Checking a proposed bound for the Ising model in a tilted field on a triangle

Each site has a spin ½ with Pauli matrices X, Y, Z, and a string is a product of these. A bound on the lowest eigenvalue E₀ is claimed by adding the numbered lines. Is the proof sound, and is the claim true?
  (a) H = −2Z₁Z₂ − 2Z₁Z₃ − 2Z₂Z₃ − X₁ − X₂ − X₃ − 2Z₁ − 2Z₂ − 2Z₃
    (1) −2Z₁Z₂ − 2Z₁ − 2Z₂ ≥ −2, as the strings commute, and their product keeps the three terms from all being negative
    (2) −X₁ − 2Z₁Z₃ ≥ −√5, as these anticommute
    (3) −X₂ − 2Z₂Z₃ ≥ −√5, as these anticommute
    (4) −X₃ − 2Z₃ ≥ −√5, as these anticommute
    Claim: E₀ ≥ −2 − 3√5
  (b) H = −3Z₁Z₂ − 3Z₁Z₃ − 3Z₂Z₃ − 4X₁ − 4X₂ − 4X₃ − Z₁ − Z₂ − Z₃
    (1) −4X₁ − Z₁ − 3Z₁Z₂ ≥ −√26, as these anticommute
    (2) −4X₂ − 3Z₂Z₃ ≥ −5, as these anticommute
    (3) −Z₂ ≥ −1
    (4) −4X₃ − 3Z₁Z₃ ≥ −5, as these anticommute
    (5) −Z₃ ≥ −1
    Claim: E₀ ≥ −12 − √26
  (c) H = Z₁Z₂ + Z₁Z₃ + Z₂Z₃ − 5X₁ − 5X₂ − 5X₃ − Z₁ − Z₂ − Z₃
    (1) Z₁Z₃ − Z₁ − Z₃ ≥ −1, as one term is frustrated
    (2) −5X₁ + Z₁Z₂ ≥ −√26, as these anticommute
    (3) −5X₂ − Z₂ ≥ −√26, as these anticommute
    (4) −5X₃ + Z₂Z₃ ≥ −√26, as these anticommute
    Claim: E₀ ≥ −1 − 3√26

Proved bounds are rounded outwards (lower ones down, upper ones up). Percentages come from the rounded numbers as printed.

(a) Line by line:
(1) (−Z₁Z₂)(−Z₁) = Z₂, so when the first two terms are negative the third is negative too. The least value is −6, not −2.
(2) (−X₁ − 2Z₁Z₃)² = 5, so the minimum is −√5.
(3) (−X₂ − 2Z₂Z₃)² = 5, so the minimum is −√5.
(4) (−X₃ − 2Z₃)² = 5, so the minimum is −√5.
The left sides add up to H. With line (1) corrected, the argument proves only E₀ ≥ −6 − √5 − √5 − √5 = −6 − 3√5 ≥ −12.7083, against the claimed −2 − 3√5 ≈ −8.7082.

For an upper bound, take the state (unnormalized, with Z = 1 on ↑):
  7|↑↑↑⟩ + |↑↑↓⟩ + |↑↓↑⟩ + |↓↑↑⟩ on sites 1, 2 and 3, with ⟨X₁⟩ = ⟨X₂⟩ = ⟨X₃⟩ = 7/26, ⟨Z₁⟩ = ⟨Z₂⟩ = ⟨Z₃⟩ = 25/26, ⟨Z₁Z₂⟩ = ⟨Z₁Z₃⟩ = ⟨Z₂Z₃⟩ = 12/13
This gives ⟨H⟩ = −2·(12/13) − 2·(12/13) − 2·(12/13) − 7/26 − 7/26 − 7/26 − 2·(25/26) − 2·(25/26) − 2·(25/26) = −315/26 ≤ −12.1153. That is below the claimed bound, so the claim is false.

Hence −12.7083 ≤ E₀ ≤ −12.1153, a gap of 4.9% of the trial energy's depth below the spectrum's mean (at 0). Numerically (uncertified) E₀ ≈ −12.2500, so the lower bound has 77% of the slack.

(b) Line by line:
(1) Z₁ and Z₁Z₂ commute, and leave the cross term 2(−Z₁)(−3Z₁Z₂) = 6Z₂. The square is 26 + 6Z₂, so the minimum is −4√2, not −√26.
(2) (−4X₂ − 3Z₂Z₃)² = 25, so the minimum is −5.
(3) (−Z₂)² = 1, so the minimum is −1.
(4) (−4X₃ − 3Z₁Z₃)² = 25, so the minimum is −5.
(5) (−Z₃)² = 1, so the minimum is −1.
The left sides add up to H. With line (1) corrected, the argument proves only E₀ ≥ −4√2 − 5 − 1 − 5 − 1 = −12 − 4√2 ≥ −17.6569, against the claimed −12 − √26 ≈ −17.0990.

For an upper bound, take the state:
  7|↑↑↑⟩ + 2|↑↑↓⟩ + 2|↑↓↑⟩ + |↑↓↓⟩ + 2|↓↑↑⟩ + |↓↑↓⟩ + |↓↓↑⟩ + |↓↓↓⟩ on sites 1, 2 and 3, with ⟨X₁⟩ = ⟨X₂⟩ = ⟨X₃⟩ = 38/65, ⟨Z₁⟩ = ⟨Z₂⟩ = ⟨Z₃⟩ = 51/65, ⟨Z₁Z₂⟩ = ⟨Z₁Z₃⟩ = ⟨Z₂Z₃⟩ = 9/13
This gives ⟨H⟩ = −3·(9/13) − 3·(9/13) − 3·(9/13) − 4·(38/65) − 4·(38/65) − 4·(38/65) − 51/65 − 51/65 − 51/65 = −78/5 = −15.6. That does not contradict the claim.

On any set of mutually anticommuting strings P, Σ⟨P⟩² ≤ 1, because the operator Σ⟨P⟩P has the mean Σ⟨P⟩² and squares to that same number. These inequalities can be added with weights. The weighted sets
  1 × {X₁, Z₁}
  1 × {X₂, Z₂}
  3 × {Z₁Z₂, X₁}
  1 × {X₃, Z₃}
  3 × {Z₁Z₃, X₃}
  3 × {Z₂Z₃, X₂}
add up to 3⟨Z₁Z₂⟩² + 3⟨Z₁Z₃⟩² + 3⟨Z₂Z₃⟩² + 4⟨X₁⟩² + 4⟨X₂⟩² + 4⟨X₃⟩² + ⟨Z₁⟩² + ⟨Z₂⟩² + ⟨Z₃⟩² ≤ 12. By Cauchy–Schwarz, with each squared coupling divided by its coefficient in that sum,
  ⟨H⟩² ≤ 12·(9/3 + 9/3 + 9/3 + 16/4 + 16/4 + 16/4 + 1 + 1 + 1) = 288,
so E₀ ≥ −12√2 ≥ −16.9706. The claim is true, though its proof was not sound.

Hence −16.9706 ≤ E₀ ≤ −15.6, a gap of 8.8% of the trial energy's depth below the spectrum's mean (at 0). Numerically E₀ ≈ −15.6228, so the lower bound has 98% of the slack.

(c) Line by line:
(1) (Z₁Z₃)(−Z₁) = −Z₃, so when the first two terms are negative the third is positive. The cheapest term to give up leaves −1.
(2) (−5X₁ + Z₁Z₂)² = 26, so the minimum is −√26.
(3) (−5X₂ − Z₂)² = 26, so the minimum is −√26.
(4) (−5X₃ + Z₂Z₃)² = 26, so the minimum is −√26.
The left sides add up to H. So the proof is sound, and E₀ ≥ −1 − 3√26 ≥ −16.2971.

For an upper bound, take the state:
  5|↑↑↑⟩ + 5|↑↑↓⟩ + 5|↑↓↑⟩ + 4|↑↓↓⟩ + 5|↓↑↑⟩ + 4|↓↑↓⟩ + 4|↓↓↑⟩ + 3|↓↓↓⟩ on sites 1, 2 and 3, with ⟨X₁⟩ = ⟨X₂⟩ = ⟨X₃⟩ = 154/157, ⟨Z₁⟩ = ⟨Z₂⟩ = ⟨Z₃⟩ = 25/157, ⟨Z₁Z₂⟩ = ⟨Z₁Z₃⟩ = ⟨Z₂Z₃⟩ = −7/157
This gives ⟨H⟩ = −7/157 − 7/157 − 7/157 − 5·(154/157) − 5·(154/157) − 5·(154/157) − 25/157 − 25/157 − 25/157 = −2406/157 ≤ −15.3248.

Hence −16.2971 ≤ E₀ ≤ −15.3248, a gap of 6.3% of the trial energy's depth below the spectrum's mean (at 0). Numerically E₀ ≈ −15.3426, so the lower bound has 98% of the slack.